Weighted Anderson clusters for the spin-(½, 3/2, 3/2, ½) Heisenberg tetramerized chain

Each cell n ∈ ℤ has spins aₙ, bₙ, cₙ and dₙ of lengths ½, 3/2, 3/2 and ½ (ħ = 1), and

H = Σₙ [aₙ·bₙ + bₙ·cₙ + cₙ·dₙ + 0.5 dₙ·aₙ₊₁].

Bound the ground-state energy per cell, e, by sharing each coupling among its copies in a finite cluster, equally and then optimally.

Gaps and percentage ranges come from the printed, rounded bounds, and the ranges are rounded outwards (lower ends down, upper ends up).

If the translates of K add up to H, then e is at least K's lowest level. All bounds are verified and rounded outwards. On the consecutive sites a₁, b₁, c₁, d₁, a₂ (written a₁…a₂), equal shares give

K = a₁·b₁ + b₁·c₁ + c₁·d₁ + (1/2) d₁·a₂.

The sectors of K begin at −5.730 for total spin ½ (6 multiplets), −4.737 for 3/2 (8), −2.829 for 5/2 (7), 0.034 for 7/2 (4) and 3.875 for 9/2 (1). So e ≥ −5.730.

On a₁…b₂, equal shares give

K = (1/2) (a₁·b₁ + a₂·b₂ + d₁·a₂) + b₁·c₁ + c₁·d₁.

The lowest sectors of K begin at −5.041 for total spin 0 (8 multiplets), −5.735 for 1 (21), −5.157 for 2 (25) and −4.064 for 3 (20). So e ≥ −5.735.

The lowest multiplet has ⟨a₁·b₁⟩ = −1.185 and ⟨a₂·b₂⟩ = −1.229. To first order, moving part of a positive coupling to a copy with a higher mean raises the level. Optimizing and rounding gives

K = (5/6) a₁·b₁ + (1/6) a₂·b₂ + b₁·c₁ + c₁·d₁ + 0.5 d₁·a₂.

The lowest sectors of K begin at −4.806 for total spin 0, −5.7271 for 1, −5.416 for 2 and −4.478 for 3. So e ≥ −5.728.

Matrix-product states of bond dimension χ give e ≤ −5.200 (χ = 2), −5.651 (χ = 4) and −5.7044 (χ = 8 to 48). For 9 of the 19 clusters tried, picked by their results, the table has the lower bound with equal shares, that level's total spin, and the bound with optimized shares. A gap is the distance to −5.7044 as a fraction of |e| ≈ 5.7044.

cluster | spins | states | equal shares | total spin | gap | optimized | gap | time
a₁…a₂ | 5 | 128 | −5.730 | ½ | 0.45% | −5.730 | 0.45% | 0.01 s
d₁…d₂ | 5 | 128 | −5.730 | ½ | 0.45% | −5.730 | 0.45% | 0.01 s
b₁…b₂ | 5 | 256 | −5.801 | 3/2 | 1.7% | −5.801 | 1.7% | 0.01 s
c₁…c₂ | 5 | 256 | −5.801 | 3/2 | 1.7% | −5.801 | 1.7% | 0.01 s
d₁…a₃ | 6 | 256 | −5.722 | 0 | 0.31% | −5.722 | 0.31% | 0.01 s
a₁…c₂ | 7 | 2048 | −5.737 | ½ | 0.57% | −5.7103 | 0.10% | 0.07 s
a₁…d₂ | 8 | 4096 | −5.725 | 0 | 0.36% | −5.7103 | 0.10% | 0.09 s
a₁…a₃ | 9 | 8192 | −5.718 | ½ | 0.24% | −5.7061 | 0.030% | 0.2 s
d₁…a₄ | 10 | 16384 | −5.7101 | 0 | 0.10% | −5.7059 | 0.026% | 0.4 s

So −5.7059 ≤ e ≤ −5.7044. The lower bound comes from the row d₁…a₄, whose shares are listed below. The cluster b₁…b₂, which cuts a₁·b₁ on the left and b₂·c₂ on the right, leaves an optimized gap of 0.0966, which is 3.8 times the 0.0256 of a₁…a₂, which cuts d₀·a₁ on the left and a₂·b₂ on the right.

On d₁…a₄, the rounded shares below, listed from left to right, prove e ≥ −5.7059. At the optimum, some state of the lowest level gives all copies of a term one mean. The means are uncertified.

term | copies' means at equal shares | new shares | common mean at the optimum | trial state
aₙ·bₙ | −1.20, −1.21 | 0.32, 0.68 | −1.206 | −1.208
bₙ·cₙ | −3.25, −3.25 | 0.5, 0.5 | −3.252 | −3.251
cₙ·dₙ | −1.21, −1.20 | 0.68, 0.32 | −1.206 | −1.208
dₙ·aₙ₊₁ | −0.12, −0.06, −0.12 | 0.08, 0.34, 0.08 | −0.082 | −0.075

The classical energy is −3.875, so fluctuations deepen it by 47.2 to 47.3%. Linear spin-wave theory gives −5.4858, above [−5.7059, −5.7044].

With coupling J on dₙ·aₙ₊₁, the cluster a₁…b₂ has these rounded best shares. The upper bounds use χ ≤ 16.

J | equal-share bound | shares of aₙ·bₙ | e ≥ | e ≤
0.25 | −5.715 | 1, 0 | −5.6966 | −5.6908
0.75 | −5.772 | 0.625, 0.375 | −5.770 | −5.728
1 | −5.825 | 0.5, 0.5 | −5.825 | −5.764
1.5 | −5.981 | 0.3, 0.7 | −5.975 | −5.872